Bazley's bounds for two particles on a 3-sphere, with dipolar repulsion

Two spin-½ fermions on the surface of a 3-sphere in ℝ⁴ have H = −½(∇₁² + ∇₂²) + V, with V = 20/r³ along the chord r, for unit radius. E is the lowest level of symmetry ³Dᵉ, whose states are functions of r times x₁y₁ − x₂y₂.

Bounds are rounded outwards (lower ones down, upper ones up). Gaps come from the printed numbers.

Write the state as f(r) times the free state with orbital momenta 0 and 2. On f, H = 4 + K + V, and means ⟨…⟩ have the weight r⁴(4 − r²)^(3/2) on [0, 2]. Here Krᵏ = ¼k(k + 8) rᵏ − k(k + 3) rᵏ⁻², so Kr² = −10 + 5r² and Kr⁴ = −28r² + 12r⁴. ⟨Krᵏ⟩ = 0 and ⟨r⟩ = μ = (4096/945)/π ≈ 1.379680 give ⟨r⁻³⟩ = (63/128)μ, ⟨r⁻¹⟩ = (9/16)μ, ⟨r²⟩ = 2, ⟨r³⟩ = (24/11)μ, ⟨r⁴⟩ = 14/3, ⟨r⁵⟩ = (768/143)μ, ⟨r⁶⟩ = 12, ⟨r⁷⟩ = (2048/143)μ, ⟨r⁸⟩ = 33, ⟨r⁹⟩ = (98304/2431)μ and ⟨r¹¹⟩ = (5505024/46189)μ.

K has eigenfunctions f₀ = 1, f₁ = 1 − (1/2)r² and f₂ = 1 − (6/5)r² + (3/10)r⁴, at 0, 5 and 12, and ⟨f₁²⟩ = ⟨1 − r² + (1/4)r⁴⟩ = 1 − 2 + 7/6 = 1/6 and ⟨f₂²⟩ = ⟨1 − (12/5)r² + (51/25)r⁴ − (18/25)r⁶ + (9/100)r⁸⟩ = 1 − 24/5 + 238/25 − 216/25 + 297/100 = 1/20. If P projects on the first n, Schwarz's inequality gives Bazley's V ≥ P(PV⁻¹P)⁻¹P. K plus this smaller operator is an n × n matrix with all other levels untouched, so its levels are lower bounds. V⁻¹ = r³/20 needs
⟨f₀|r³|f₀⟩ = ⟨r³⟩ = (24/11)μ
⟨f₀|r³|f₁⟩ = ⟨r³ − (1/2)r⁵⟩ = (24/11)μ − (384/143)μ = −(72/143)μ
⟨f₁|r³|f₁⟩ = ⟨r³ − r⁵ + (1/4)r⁷⟩ = (24/11)μ − (768/143)μ + (512/143)μ = (56/143)μ
⟨f₀|r³|f₂⟩ = ⟨r³ − (6/5)r⁵ + (3/10)r⁷⟩ = (24/11)μ − (4608/715)μ + (3072/715)μ = (24/715)μ
⟨f₁|r³|f₂⟩ = ⟨r³ − (17/10)r⁵ + (9/10)r⁷ − (3/20)r⁹⟩ = (24/11)μ − (6528/715)μ + (9216/715)μ − (73728/12155)μ = −(1512/12155)μ
⟨f₂|r³|f₂⟩ = ⟨r³ − (12/5)r⁵ + (51/25)r⁷ − (18/25)r⁹ + (9/100)r¹¹⟩ = (24/11)μ − (9216/715)μ + (104448/3575)μ − (1769472/60775)μ + (12386304/1154725)μ = (504/4199)μ.
Normalized, V⁻¹ ≈ [[0.1505, −0.08508, 0.01036], [−0.08508, 0.1621, −0.09400], [0.01036, −0.09400, 0.1656]], which is inverted before rounding.
n = 1 gives the level 20/((24/11)μ) ≈ 6.644, but f₁ stays at 5, so only E − 4 ≥ 5.
For n = 2, inverting and adding K gives [[9.447, 4.959], [4.959, 13.772]], with lowest eigenvalue 11.6095 − √(2.1625² + 4.959²) ≈ 6.200 < 12, so E − 4 ≥ 6.199.
For n = 3, inverting and adding K gives [[10.849, 7.903, 3.808], [7.903, 19.954, 7.994], [3.808, 7.994, 22.338]], with lowest eigenvalue 6.239 < 21, so E − 4 ≥ 6.239.

From above, ⟨1/r³ − (1/2)/r⟩ = (63/128)μ − (9/32)μ = (27/128)μ and ⟨1/r³ − 1/r + (1/4)r⟩ = (63/128)μ − (9/16)μ + (1/4)μ = (23/128)μ give the Ritz matrix [[13.581, 14.257], [14.257, 34.749]], with lowest eigenvalue 24.165 − √(10.584² + 14.257²) ≈ 6.409. Here are the bounds on E − 4, with gaps relative to V's shift of this level, about 6.24.
n | lower | upper | gap
1 | 5.000 | 13.582 | 138%
2 | 6.199 | 6.409 | 3.4%
4 | 6.2439 | 6.2454 | 0.024%
8 | 6.2446117 | 6.2446139 | 3.5×10⁻⁵%
16 | 6.2446120313 | 6.2446120370 | 9.1×10⁻⁸%
Inner projections and Rayleigh–Ritz on 12 powers of r, odd ones included (60 ms), give 6.2446120345 ≤ E − 4 ≤ 6.2446120360. Altogether 10.2446120345 ≤ E ≤ 10.2446120360.